Sum-rule bounds on the frontier π polarizability of lumazine

Lumazine, C₆H₄N₄O₂, has the SMILES O=c1[nH]c(=O)c2nccnc2[nH]1, whose order numbers its heavy atoms. It is held planar, with these (y, z) in Å: O1 (1.13, −3.37), C2 (0.58, −2.29), N3 (−0.80, −2.13), C4 (−1.56, −0.94), O5 (−2.77, −0.97), C6 (−0.71, 0.28), N7 (−1.30, 1.48), C8 (−0.50, 2.54), C9 (0.90, 2.41), N10 (1.51, 1.23), C11 (0.69, 0.16), N12 (1.28, −1.09). Hydrogens lie on the outer bisectors, with N–H = 1.01 Å and C–H = 1.09 Å. Ĥ is the Coulomb Hamiltonian of 8 of its 14 valence π electrons (76 electrons in all are frozen) in 8 orbitals: π₄² π₅² π₆² π₇² of Hartree–Fock (RHF) in 6-31G, and the lowest 4 of the 5 virtual π combinations closest to the STO-3G space. Its rounded integrals define a finite-basis problem, not the continuum one. Energies are in Eh, with totals counted from E(RHF) = −596.821 Eh. The Fock levels are π₄ −0.508 (22% on N12), π₅ −0.465 (33% on N10), π₆ −0.440 (42% on N3), π₇ −0.369 (23% on C8), π₈ 0.098, π₉ 0.141 (36% on C11), π₁₀ 0.212 (29% on C2) and π₁₁ 0.281 (21% on C2). Percentages are uncertified weights of orbitals on atoms and, below, of vectors in excitations i → a of the RHF determinant (only the largest are listed).

ψ is the lowest of 1764 ¹A′ states (in Cs). An excited state n, at ω above it, has strength s = |⟨n|Z|ψ⟩|², where Z sums the electrons' coordinates. Bound α_zz = 2Σs/ω, and likewise α_yy, in atomic units, from the sums m_k = Σsωᵏ, which are expectation values in ψ, and a sharp floor under ω. Bounds are rounded outwards. Widths are taken from the printed bounds; other table entries, intermediate steps and diagnostics use unrounded values.

Z takes ψ into 1763 excited ¹A′ states, as 28% π₇ → π₉, 19% π₅ → π₈ and 16% π₇ → π₈. The lowest (78% π₇ → π₈) has ω ≥ Δ = 0.272. Both ψ and Δ come from an untimed diagonalization, and are then verified. The sums are m₀ = 8.90252, m₁ = 3.55513, m₂ = 1.50361 and m₃ = 0.704243. Putting every ω at Δ gives Unsöld's α_zz ≤ 2m₀/Δ = 17.805/0.272 ≈ 65.5. The mean is a₁ = m₁/m₀ = 0.39934, so by convexity α_zz ≥ 17.805/0.39934 ≈ 44.5. With the variance b₁² = m₂/m₀ − a₁² ≈ 0.00943, the worst case is a 2×2 matrix with elements a₁, b₁ and a* that has one level at Δ. That needs a* = 0.272 + 0.00943/(0.39934 − 0.272) ≈ 0.346, so α_zz ≤ 17.805/(0.39934 − 0.00943/0.3460) ≈ 47.9. From m₃ the true element is a₂ ≈ 0.8376, and 17.805/(0.39934 − 0.00943/0.8376) ≈ 45.87 is a lower bound again. In general the sums through m_2k fix k Lanczos steps, and α_zz = 2m₀/(a₁ − b₁²/(a₂ − b₂²/…)). As the derivatives of 1/ω alternate in sign, this is too low when cut off after a_k (Gauss), and too high when closed by the a* that puts a pole at Δ (Radau):
k | a_k | b_k | a* | α_zz ≥ | ≤ | width/middle
1 | 0.3993 | 0.09708 | 0.3460 | 44.5 | 47.9 | 7.4%
2 | 0.8376 | 0.3599 | 0.5355 | 45.87 | 46.43 | 1.2%
3 | 0.9361 | 0.4807 | 0.8487 | 46.14 | 46.29 | 0.32%
4 | 1.254 | 0.5024 | 0.8941 | 46.225 | 46.261 | 0.078%
5 | 1.435 | 0.6342 | 1.016 | 46.2444 | 46.2540 | 0.021%

The 5 steps take 13 ms. At k = 2, Gauss puts the rounded strengths 8.521 at 0.379 and 0.381 at 0.858, and Radau 1.501 at 0.272, 7.279 at 0.414 and 0.123 at 1.086. The uncertified spectrum's main lines are 0.683 at 0.273 (78% π₇ → π₈), 3.47 at 0.390 (51% π₅ → π₈) and 1.56 at 0.394 (65% π₆ → π₉). Radau's pole at Δ gives 24% of its bound, and the real level 11% of α_zz. The upper side has 32% of the unrounded slack. The oscillator strengths sum to 2m₁ = 7.11, against 8 active electrons.

Y takes ψ into 1763 excited ¹A′ states, as 24% π₆ → π₁₀, 21% π₇ → π₈ and 13% π₅ → π₉. The lowest (78% π₇ → π₈) has ω ≥ Δ = 0.272. Here m₀ = 8.018, so α_yy ≤ 16.04/0.272 ≈ 59.0, and then:
k | a_k | b_k | a* | α_yy ≥ | ≤ | width/middle
1 | 0.4338 | 0.09642 | 0.3295 | 36.9 | 39.6 | 7.1%
2 | 0.6515 | 0.3218 | 0.5936 | 38.22 | 38.71 | 1.3%
3 | 0.8871 | 0.3891 | 0.7877 | 38.50 | 38.62 | 0.31%

By each table's last row, the difference α_zz − α_yy lies in [7.6244, 7.7540], and its sign is settled at k = 1. At a frequency ν < 0.272, 2/ω becomes 1/(ω − ν) + 1/(ω + ν). At k = 5, the ν² coefficient of α_zz lies in [338.1, 340.0], and α_zz(ν) in:
ν | k = 1 | k = 2 | k = 5
0.082 | [46.5, 51.0] | [48.09, 48.97] | [48.648, 48.676]
0.16 | [53.1, 63.7] | [55.6, 58.5] | [57.20, 57.41]
0.24 | [69.7, 140.7] | [76.1, 103.1] | [84.9, 91.7]